Weighted cluster bounds for the t–Jz model on the trellis lattice at n = 5/6

Spin-½ electrons move on an infinite two-dimensional lattice with sites A and B in each cell, and the operators c are projected so that no site is doubly occupied. Each cell's bonds, with the far end's cell offset in brackets, are of three types:
  α (legs): A–A(1,0), B–B(1,0), with t = −1, Jz = 0.3
  β (rungs): A–B, with t = −1, Jz = 0.3
  γ (between ladders): B–A(0,1), B–A(1,1), with t = −0.25, Jz = 0.02
Each site has five bonds.

  H = Σ_bonds [−t T_ij + Jz(Sᶻ_i Sᶻ_j − (1/4) n_i n_j)],

with T_ij = Σ_σ (c†_iσ c_jσ + h.c.), n_i = n_i↑ + n_i↓ and S_i the spin at i. There are n = 5/6 electrons per site, or 5/3 per cell, with any magnetization, and e is the ground-state energy per site. How well do clusters of 2 to 10 sites bound e from below?

Bounds are rounded outwards (lower ones down, upper ones up), and a tiny safety margin can shift even round values. Unless stated otherwise, gaps and percentages come from the printed numbers.

Single bonds. Sharing each site's terms equally among its bonds writes H − μ Σ n_i, with μ = 4.2, as a sum of two-site operators h.
  α, 2 per cell: h = T_12 + 0.3 Sᶻ_1 Sᶻ_2 − 0.075 n_1 n_2 − 0.84(n_1 + n_2). With N = 0 to 2 electrons the lowest levels are 0, −1.84 and −1.83.
  β, 1 per cell: the same h as α.
  γ, 2 per cell: h = 0.25 T_12 + 0.02 Sᶻ_1 Sᶻ_2 − 0.005 n_1 n_2 − 0.84(n_1 + n_2). The levels are 0, −1.09 and −1.69.
A cell has ⟨Σ n_i⟩ = 5/3, so e ≥ [2 × (−1.84) − 1.84 + 2 × (−1.69) + 4.2 × 5/3]/2 = −0.9500.

Upper bounds come from trial states. Uncorrelated sites, filled at random, have energy −47/576. A Fermi sea with one fixed spin direction on each site (a net spin of 0.42 per site) gives e ≤ −0.5354. Separate strips holding 3/5 of the bonds, in matrix-product states of bond dimension 120, give e ≤ −0.5436. A gap is the distance from a lower bound to −0.5436, relative to the energy −47/576 + 0.5436 ≈ 0.4620 gained over the uncorrelated sites.

Anderson's clusters. Averaging a ground state over the lattice's symmetries keeps its energy and gives equivalent terms equal means. All sites are equivalent. So if a cluster operator h has the same total coefficient, for each type of term, as one cell of H − μ Σ n_i, then 2e − (5/3)μ = ⟨h⟩, which is at least the lowest level λ of h over all sectors of particle number and Sᶻ. Each bound has its own best μ, and a cluster's means refer to a mixture of the lowest states of h with the right density. Several clusters (I, II, …) may share h, and then their λ add. In equal sharing, each of them counts once for every symmetric copy that it has per cell. The table gives the lower bound on e when each total is shared equally, and when the shares are optimized. Sites are named by position, so B10 is site B of cell (1,0).
row | sites | shape | bonds | largest sector | equal weights | optimized | gap | seconds
(a) | A00 B00 A10; B00 A01 A11 | path; triangle | 1α 1β; 1α 2γ | 6 | −0.7727 | −0.7376 | 42% | 0.1
(b) | A00 B00 B10 A11 | triangle, one dangling site | 1α 1β 2γ | 12 | −0.8699 | −0.7206 | 38% | 0.1
(c) | A00 B00 A10 B10 A11 | triangle, 4-ring | 2α 2β 2γ | 30 | −0.7514 | −0.7048 | 35% | 0.2
(d) | A00 B00 A01 B10 A11 | two triangles, one dangling site | 2α 1β 3γ | 30 | −0.7575 | −0.7086 | 36% | 0.4
(e) | A00 B00 A01 A10 B10 A11 | two triangles, 4-ring | 3α 2β 3γ | 90 | −0.7216 | −0.6917 | 32% | 0.5
(f) | B00 A01 B10 A11 B11 A21 | three triangles, one dangling site | 3α 1β 4γ | 90 | −0.8037 | −0.6842 | 30% | 0.3
(g) | A01 B01 B10 A11 B11 A21 B21 | triangle, two 4-rings | 4α 3β 2γ | 210 | −0.6936 | −0.6533 | 24% | 2
(h) | B00 A01 A10 B10 A11 B20 A21 | four triangles, one dangling site | 4α 1β 5γ | 210 | −0.7895 | −0.6671 | 27% | 3
(i) | A00 B00 A10 B10 A11 A20 B20 A21 | three triangles, two 4-rings | 5α 3β 4γ | 560 | −0.6658 | −0.6327 | 19% | 3
(j) | B00 A01 A10 B10 A11 B11 B20 A21 | four triangles, two dangling sites | 4α 2β 5γ | 560 | −0.7207 | −0.6552 | 24% | 2
(k) | A01 B01 B10 A11 B11 A21 B21 A31 B31 | triangle, three 4-rings | 6α 4β 2γ | 1680 | −0.6677 | −0.6245 | 18% | 5
(l) | B00 A01 B10 A11 B11 B20 A21 B21 A31 | five triangles, 4-ring | 6α 2β 6γ | 1680 | −0.6932 | −0.6275 | 18% | 8
(m) | A01 B01 B10 A11 B11 B20 A21 B21 A31 B31 | three triangles, three 4-rings | 7α 4β 4γ | 4200 | −0.6511 | −0.6111 | 15% | 91
(n) | B00 A01 A10 B10 A11 B11 B20 A21 B21 A31 | five triangles, 4-ring, one dangling site | 6α 3β 6γ | 4200 | −0.6844 | −0.6258 | 18% | 28
With equal weights (b), (f), (h), (j), (k), (l) and (n) each lose to some smaller cluster. Optimized, (i) with 8 sites beats every equal-weight row. At equal size, optimized (g) beats (h) and (k) beats (l) despite having fewer bonds.

Number the sites as listed, from 1. Row (a) has bonds α 13, β 12 in I and α 23, γ 12 13 in II. Its optimized weights, at μ = 3.04, round to
  h on I = 1.4 T_13 + T_12 + 0.38 Sᶻ_1 Sᶻ_3 + 0.3 Sᶻ_1 Sᶻ_2 − 0.03 n_1 n_3 − 0.075 n_1 n_2 − 2.12 n_1 − 0.85 n_2 − 1.27 n_3.
  h on II = 0.6 T_23 + 0.5(T_12 + T_13)/2 + 0.22 Sᶻ_2 Sᶻ_3 + 0.04(Sᶻ_1 Sᶻ_2 + Sᶻ_1 Sᶻ_3)/2 − 0.12 n_2 n_3 − 0.01(n_1 n_2 + n_1 n_3)/2 − 0.49 n_1 − 1.35(n_2 + n_3)/2.
With 0, 1, 2, … electrons the lowest levels are about 0.00, −3.42, −4.518, −4.515 on I; 0.00, −1.28, −2.025, −2.025 on II. The proved minima give e ≥ [−4.5184 − 2.0251 + 3.04 × 5/3]/2 ≥ −0.7385. A separate certificate, not shown, has less rounded coefficients, and its own minima over all particle numbers give −0.7376.

Row (c) has bonds α 13 24, β 12 34, γ 25 45. Its optimized weights, at μ = 2.85, round to
  h = 0.19 T_13 + 1.81 T_24 + (T_12 + T_34)/2 + 0.5(T_25 + T_45)/2 + 0.18 Sᶻ_1 Sᶻ_3 + 0.42 Sᶻ_2 Sᶻ_4 + 0.3(Sᶻ_1 Sᶻ_2 + Sᶻ_3 Sᶻ_4)/2 + 0.04(Sᶻ_2 Sᶻ_5 + Sᶻ_4 Sᶻ_5)/2 + 0.81 n_1 n_3 − 0.96 n_2 n_4 − 0.075(n_1 n_2 + n_3 n_4)/2 − 0.01(n_2 n_5 + n_4 n_5)/2 − 2.58(n_1 + n_3)/2 − 2.72(n_2 + n_4)/2 − 0.4 n_5.
The levels are about 0.00, −3.31, −4.99, −5.78, −6.159, −6.160. The proved minimum gives e ≥ [−6.1601 + 2.85 × 5/3]/2 ≥ −0.7051. A separate certificate with less rounded coefficients gives −0.7048.

Row (f) has bonds α 13 24 46, β 45, γ 12 14 34 36. Its optimized weights, at μ = 2.42, round to
  h = 0.1 T_13 + 1.9(T_24 + T_46)/2 + T_45 + 0.03(T_12 + T_36)/2 + 0.47(T_14 + T_34)/2 + 0.03 Sᶻ_1 Sᶻ_3 + 0.57(Sᶻ_2 Sᶻ_4 + Sᶻ_4 Sᶻ_6)/2 + 0.3 Sᶻ_4 Sᶻ_5 − 0.03(Sᶻ_1 Sᶻ_2 + Sᶻ_3 Sᶻ_6)/2 + 0.07(Sᶻ_1 Sᶻ_4 + Sᶻ_3 Sᶻ_4)/2 + 0.51 n_1 n_3 − 0.66(n_2 n_4 + n_4 n_6)/2 − 0.075 n_4 n_5 + 0.77(n_1 n_2 + n_3 n_6)/2 − 0.78(n_1 n_4 + n_3 n_4)/2 − 1.22(n_1 + n_3)/2 − 1.48(n_2 + n_6)/2 − 1.5 n_4 − 0.64 n_5.
The levels are about 0.00, −2.85, −4.05, −4.83, −5.34, −5.402, −5.31. The proved minimum gives e ≥ [−5.4017 + 2.42 × 5/3]/2 ≥ −0.6842.

Row (k) has bonds α 14 25 46 57 68 79, β 12 45 67 89, γ 34 36. In its certificate, at μ = 1.97, h is the sum over rows of the coefficient times the average of the operators.
operators | equal share | mean at equal shares (uncertified) | optimized coefficient, rounded
T_ij on α bonds, total 2:
  T_14, T_68 | 1/3 | −0.31 | 0.66
  T_25, T_79 | 1/3 | −0.28 | 0.5
  T_46 | 1/6 | −0.48 | 0.46
  T_57 | 1/6 | −0.37 | 0.38
T_ij on β bonds, total 1:
  T_12, T_89 | 1/2 | −0.18 | 0.22
  T_45, T_67 | 1/2 | −0.32 | 0.78
Sᶻ_i Sᶻ_j on α bonds, total 0.6:
  Sᶻ_1 Sᶻ_4, Sᶻ_6 Sᶻ_8 | 1/3 | −0.08 | 0.2
  Sᶻ_2 Sᶻ_5, Sᶻ_7 Sᶻ_9 | 1/3 | −0.12 | 0.06
  Sᶻ_4 Sᶻ_6 | 1/6 | −0.04 | 0.25
  Sᶻ_5 Sᶻ_7 | 1/6 | −0.08 | 0.09
n_i n_j on α bonds, total −0.15:
  n_1 n_4, n_6 n_8 | 1/3 | 0.63 | −0.17
  n_2 n_5, n_7 n_9 | 1/3 | 0.69 | −0.1
  n_4 n_6 | 1/6 | 0.47 | −0.03
  n_5 n_7 | 1/6 | 0.60 | 0.15
Sᶻ_i Sᶻ_j on β bonds, total 0.3:
  Sᶻ_1 Sᶻ_2, Sᶻ_8 Sᶻ_9 | 1/2 | −0.19 | 0
  Sᶻ_4 Sᶻ_5, Sᶻ_6 Sᶻ_7 | 1/2 | −0.03 | 0.3
n_i n_j on β bonds, total −0.075:
  n_1 n_2, n_8 n_9 | 1/2 | 0.80 | −0.025
  n_4 n_5, n_6 n_7 | 1/2 | 0.55 | −0.05
n_i, total −3.94:
  n_1, n_8 | 2/9 | 0.90 | −0.28
  n_2, n_9 | 2/9 | 0.90 | −0.29
  n_3 | 1/9 | 0.87 | −0.23
  n_4, n_6 | 2/9 | 0.73 | −1.68
  n_5, n_7 | 2/9 | 0.79 | −1.46
The terms that leave no choice add 0.5(T_34 + T_36)/2 + 0.04(Sᶻ_3 Sᶻ_4 + Sᶻ_3 Sᶻ_6)/2 − 0.01(n_3 n_4 + n_3 n_6)/2.
The levels are about 0.00, −1.67, −2.90, −3.59, −4.04, −4.27, −4.46, −4.533, −4.532, −4.40. The proved minimum gives e ≥ [−4.5334 + 1.97 × 5/3]/2 ≥ −0.6251. A separate certificate with less rounded coefficients gives −0.6245. Equal weights let ⟨n_1 n_2⟩ exceed ⟨n_4 n_5⟩ by 0.25, and the optimum brings both to about 0.68.

Reweighting (k) gains 0.0432, or 35% of its gap at equal weights. By the unrounded bounds of separate runs, reweighting only n_i gives 60% of that gain, only n_i n_j gives 47%, only Sᶻ_i Sᶻ_j gives 34% and only T_ij gives 26%. Reweighting all but n_i gives 83%, all but n_i n_j gives over 99%, all but Sᶻ_i Sᶻ_j gives 78% and all but T_ij gives 90%.

The gap 0.0809 of (k) splits among the terms of H by the difference of their uncertified means:
term | coefficient per site | mean in the bound | in the best trial state | part of the gap
T_ij on α bonds | 1 | −0.295 | −0.271 | 0.024
T_ij on β bonds | 0.5 | −0.276 | −0.322 | −0.023
T_ij on γ bonds | 0.25 | −0.310 | 0.000 | 0.078
Sᶻ_i Sᶻ_j on α bonds | 0.3 | −0.081 | −0.071 | 0.003
Sᶻ_i Sᶻ_j on β bonds | 0.15 | −0.067 | −0.075 | −0.001
Four smaller terms, not listed, make up 0.0002.

Result: −0.6111 ≤ e ≤ −0.5436, a gap of 15%. The lower bound comes from row (m), by a separate certificate that is not shown. The best mean-field energy found, −0.5354, is too high by 0.0082 to 0.0757.